Temple's bound by hand for the lowest S level of charges −2, −1, +5 with masses 3, 2, ∞

Particles 1, 2 and 3 have charges −2, −1, +5 and masses 3, 2, ∞, and move in continuous space. With ħ = 1,
H = p₁²/6 + p₂²/4 − 10/r₁ − 5/r₂ + 2/r₁₂,
where r₁ and r₂ are measured from particle 3.
The S sector has L = 0 and even parity. Its continuum starts at E∞ = −150, the 1s energy of the pair (1, 3). Enclose its lowest level E₁ with a single exponential, relative to the binding energy B = E∞ − E₁.

Bounds are rounded outwards (lower ones down, upper ones up). Gaps and the final percentages come from the printed numbers.

The next level. Removing the positive term 2/r₁₂ lowers the first levels to −175 (1s1s), −156.25 (1s2s) and −152.777… (1s3s). On 1s1s and 1s2s, r₁₂ has the matrix D ≈ [0.16016, −0.053874; −0.053874, 0.60266], and by Cauchy–Schwarz 1/r₁₂ is at least the operator that is D⁻¹ on them and 0 elsewhere (Bazley's projection). Adding 2D⁻¹ to their energies gives [−162.125, 1.151; 1.151, −152.828], with eigenvalues −162.265 and −152.688. 1s3s and the higher states stay put, so, rounding down, E₂ ≥ −152.78. With no level in between, (H − E₁)(H + 152.78) ≥ 0, which is Temple's E₁ ≥ ⟨H⟩ − σ²/(−152.78 − ⟨H⟩) for a state with ⟨H⟩ < −152.78 and variance σ².

An uncorrelated function. Take φ = exp(−30r₁ − 2r₂), with θᵢ the angle at particle i:
Hφ/φ = −151 − 4/r₂ + 2/r₁₂.
Here ⟨1/r₂⟩ = 2 and ⟨1/r₁₂⟩ = 4065/2048, so ⟨H⟩ ≈ −151.000 − 8.000 + 3.970 = −155.03. Also ⟨1/r₁₂²⟩ = 25425/3136 − (50625/351232) ln(15) ≈ 7.7171, ⟨1/r₂²⟩ = 8 and ⟨1/(r₂r₁₂)⟩ = 7.265625. The covariances of 1/r₂ and 1/r₁₂ are
[4.0000, 3.2959; 3.2959, 3.7774].
Weighted by the coefficients in Hφ/φ, the diagonal gives 64.00 + 15.11 and the cross terms −52.73, so σ² ≈ 26.38. Subtracting 26.38/2.25 gives −166.76 ≤ E₁ ≤ −155.03.

A correlated function. Take φ = exp(−30r₁ − 2r₂ + 0.1r₁₂):
Hφ/φ ≈ −151.0042 − 4/r₂ + 23/(12r₁₂) + cos θ₁ + 0.1 cos θ₂.
Here ⟨1/r₂⟩ ≈ 1.9007, ⟨1/r₁₂⟩ ≈ 1.8862, ⟨cos θ₁⟩ ≈ 0.066208 and ⟨cos θ₂⟩ ≈ 0.99311, so ⟨H⟩ ≈ −151.0042 − 7.6028 + 3.6152 + 0.0662 + 0.0993 = −154.8263, which rounds up to −154.826. The covariances of 1/r₂, 1/r₁₂, cos θ₁ and cos θ₂ are
[3.6201, 3.0025, 0.10008, −0.037583; 3.0025, 3.4139, −0.0023987, −0.035981; 0.10008, −0.0023987, 0.33233, −0.0011994; −0.037583, −0.035981, −0.0011994, 0.0012741].
Weighted by the coefficients in Hφ/φ, the diagonal gives 57.92 + 12.54 + 0.33 + 0.00001 and the cross terms −46.83, so σ² ≈ 23.96. Subtracting 23.96/2.046 gives −166.54 ≤ E₁ ≤ −154.826.

For scale, a separate calculation with 91 Hylleraas terms gives −159.8309 ≤ E₁ ≤ −159.8288, whose upper end gives B ≈ 9.83. These are several choices of exp(−αr₁ − βr₂ + γr₁₂), some tuned on a coarse grid:
choice | α, β, γ | E₁ ≤ | σ² | E₁ ≥ | gap/B
hydrogenic | 30, 10, 0 | −157.187 | 251.5 | −214.3 | 5.8
tuned for ⟨H⟩ at γ = 0 | 30, 6.5, 0 | −159.688 | 92.6 | −173.10 | 1.4
tuned for Temple at γ = 0 | 30, 2, 0 | −155.03 | 26.38 | −166.76 | 1.2
tuned for ⟨H⟩ | 30, 7, 0.45 | −159.75 | 60.9 | −168.49 | 0.89
tuned for Temple | 30, 2, 0.1 | −154.826 | 23.96 | −166.54 | 1.2
exact cusps | 30, 10, 2.4 | −158.889 | 168.78 | −186.52 | 2.8

One more term, ψ = (1 + t f) exp(−30r₁ − 2r₂ + 0.1r₁₂), with t chosen for the lower bound:
f | t | E₁ ≤ | σ² | E₁ ≥ | gap/B
r₁₂² | −0.042 | −154.964 | 24.97 | −166.40 | 1.2
The table leaves out f = r₁₂, r₁r₂ cos θ₃, (r₁ − r₂)², r₁r₂, r₁, r₂, r₂² and (r₁₂ − r₂), each of which removes under 3% of the lower bound's error. For f = r₁₂², in Lehmann's form, E₁ ≥ −152.78 + ‖(H + 152.78)ψ‖²/⟨ψ|H + 152.78|ψ⟩ ≈ −152.78 − (28.15 + 14.97t + 129.7t²)/(2.046 + 0.09258t − 2.459t²), which at t = −0.042 is at least −166.40.

Measured from −159.8288, that function's upper bound is 49% of B higher and its lower bound 67% lower, against 150% without repulsion. Bazley's small matrix itself gives E₁ ≥ −162.27, which is 25% lower, and so beats every Temple bound from these one- and two-term functions.